Delsarte–Yudin bounds for 100 axes on ℝP⁴ with the Coulomb repulsion 1/r

N = 100 undirected axes in ℝ⁵ act as classical particles. Two at an angle θ have the distance r = sin θ. The energy E sums 1/r over all 4950 pairs, and E₀ is its minimum.

Bounds are rounded outwards (lower ones down, upper ones up). Gaps come from the printed bounds, and shares of the gap are rounded so that they add up.

With t = cos²θ, a pair has f(t) = 1/(1 − t)^(1/2). The zonal polynomials of ℝP⁴ are P₁ = (5t − 1)/4, P₂ = (21t² − 14t + 1)/8, P₃ = (429t³ − 495t² + 135t − 5)/64, P₄ = (2431t⁴ − 4004t³ + 2002t² − 308t + 7)/128, P₅ = (29393t⁵ − 62985t⁴ + 46410t³ − 13650t² + 1365t − 21)/512, … By the addition theorem, each structure factor S_k = 1 + (1/50) Σ_pairs P_k(t) is a sum of squares. For h = Σ c_k P_k,
E = 5000 c₀ − 50 h(1) + Σ_pairs (f − h) + 50 Σ_(k≥1) c_k S_k,
so E₀ ≥ 5000 c₀ − 50 h(1) if h ≤ f and c₁, c₂, … ≥ 0.

Where should h touch f? The uniform moments are ⟨t^j⟩ = 1/5, 3/35, 1/21, 1/33, 3/143, … If S₁ to S_m vanished, a particle's 99 partners would have Σ t^j = 100⟨t^j⟩ − 1 = 19, 53/7, 79/21, 67/33, 157/143, … up to j = m. Rule m, the Gauss or Radau quadrature for these sums, puts w partners at each root t of a polynomial. As f's derivatives are nonnegative, its Hermite interpolant there is an h ≤ f. Each has c_k ≥ 0, and proves E₀ ≥ 50 Σ w f. The last column is the rule's own 1 + Σ w P_(m+1)(t), which no real configuration can make negative. All entries are calculated from the unrounded t and w.
m | polynomial | t (w) | f(t) | lower bound | S_(m+1)
1 | 99t − 19 | 0.192 (99) | 1.112 | 5506 | −10
2 | t(133t − 53) | 0 (51.32), 0.398 (47.68) | 1.000, 1.289 | 5639.8 | −5.0
3 | 357t² − 210t + 13 | 0.070 (72.1), 0.518 (26.9) | 1.037, 1.440 | 5675.92 | −1.8
4 | t(429t² − 306t + 37) | 0 (29.65), 0.154 (48.84), 0.559 (20.51) | 1.000, 1.087, 1.506 | 5682.15 | 1.5
At m = 5, 1287t³ − 561t² − 99t + 13 has a root outside (0, 1). Rule 4 has S₆ = 3.6, S₇ = −2.1, S₈ = 2.0, S₉ = 0.98, S₁₀ = 1.3.

For an explicit h of degree 4, round the nodes to 0, 0.15, 0.15, 0.55, 0.55 (doubled where h is tangent). Calculated unrounded and shown to 5 decimals, f's divided differences are
order 0: 1, 1.08465, 1.08465, 1.49071, 1.49071
order 1: 0.56435, 0.63803, 1.01515, 1.65635
order 2: 0.49121, 0.9428, 1.60299
order 3: 0.82106, 1.65049
order 4: 1.50806
h = 1 + 0.56435t + 0.49121t(t − 0.15) + 0.82106t(t − 0.15)² + 1.50806t(t − 0.15)²(t − 0.55)
= 1 + 0.49048t + 0.52766t² − 0.4608t³ + 1.50806t⁴
= 1.16708 + 0.89995 P₁ + 0.61716 P₂ + 0.30181 P₃ + 0.0794 P₄.
Here f − h = t(t − 0.15)²(t − 0.55)² f⁽⁵⁾(ξ)/120 ≥ 0, h(1) = 3.0654 and E₀ ≥ 5682.1.

Rule 4 violates S₇ ≥ 0. Linear programs go further, with h ≤ f proved in interval arithmetic.
degree | k > 4 held at S_k ≈ 0 | nearest shells t (w) with w ≥ 0.01, uncertified | lower bound | next S_k ≤ −0.002 (k ≤ 18) | seconds
7 | 7 | 0.021 (41.7), 0.189 (37.87), 0.565 (19.43) | 5682.60 | S₈ = −0.29 | 0.04
8 | 7, 8 | 0.045 (30.86), 0.2 (33.74), 0.566 (19.21) | 5682.66 | – | 0.05

The best of 1000 numerical descents has, numerically, 100 inequivalent sites, with t from 0 to 0.679. Its verified energy gives 5682.66 ≤ E₀ ≤ 5683.93. Random positions average 5831.6, so the correlation energy (the amount that the upper bound saves) is 147.7. Relative to the correlation energy, the gap is 120% at degree 1, 30% at 2, 5.4% at 3, 1.2% at 4, 0.90% at 7 and 0.86% at 8.

Of the remaining gap of 1.27, Σ (f − h) supplies 52.9% (all shares are uncertified, and from unrounded values). Here the trial's pairs are assigned to the relaxed optimum's nearest shell in t:
r | partners, relaxed | partners, trial | share of gap
0.659 | 19.2 | 19.96 | 45.1%
0.894 | 33.7 | 27.74 | 7.2%
0.977 | 30.9 | 31.86 | 0.5%
1.000 | 15.2 | 19.44 | 0.1%
The S_k supply 47.1%. Forbidding P_k at degree 8 adds the last column to the relative gap. A 0 means zero within the solvers' tolerance.
k | c_k | relaxed S_k | trial S_k | share of gap | loss
1 | 0.906 | 0 | 2.0×10⁻⁵ | 0.1% | 424%
2 | 0.629 | 0 | 0.00032 | 0.8% | 103%
3 | 0.316 | 0 | 0.0030 | 3.8% | 27%
4 | 0.0887 | 0 | 0.030 | 10.4% | 3.5%
5 | 0 | 1.8 | 2.2 | 0% | 0
6 | 0 | 2.3 | 1.4 | 0% | 0
7 | 0.00983 | 0 | 0.48 | 18.8% | 0.35%
8 | 0.00476 | 0 | 0.70 | 13.2% | 0.043%

No slack term can exceed the gap, so a ground state has every r ≥ 0.24 (by interval bounds on the last f − h; the trial's least is 0.567) and S₁ ≤ 1.27/(50c₁) ≤ 0.029.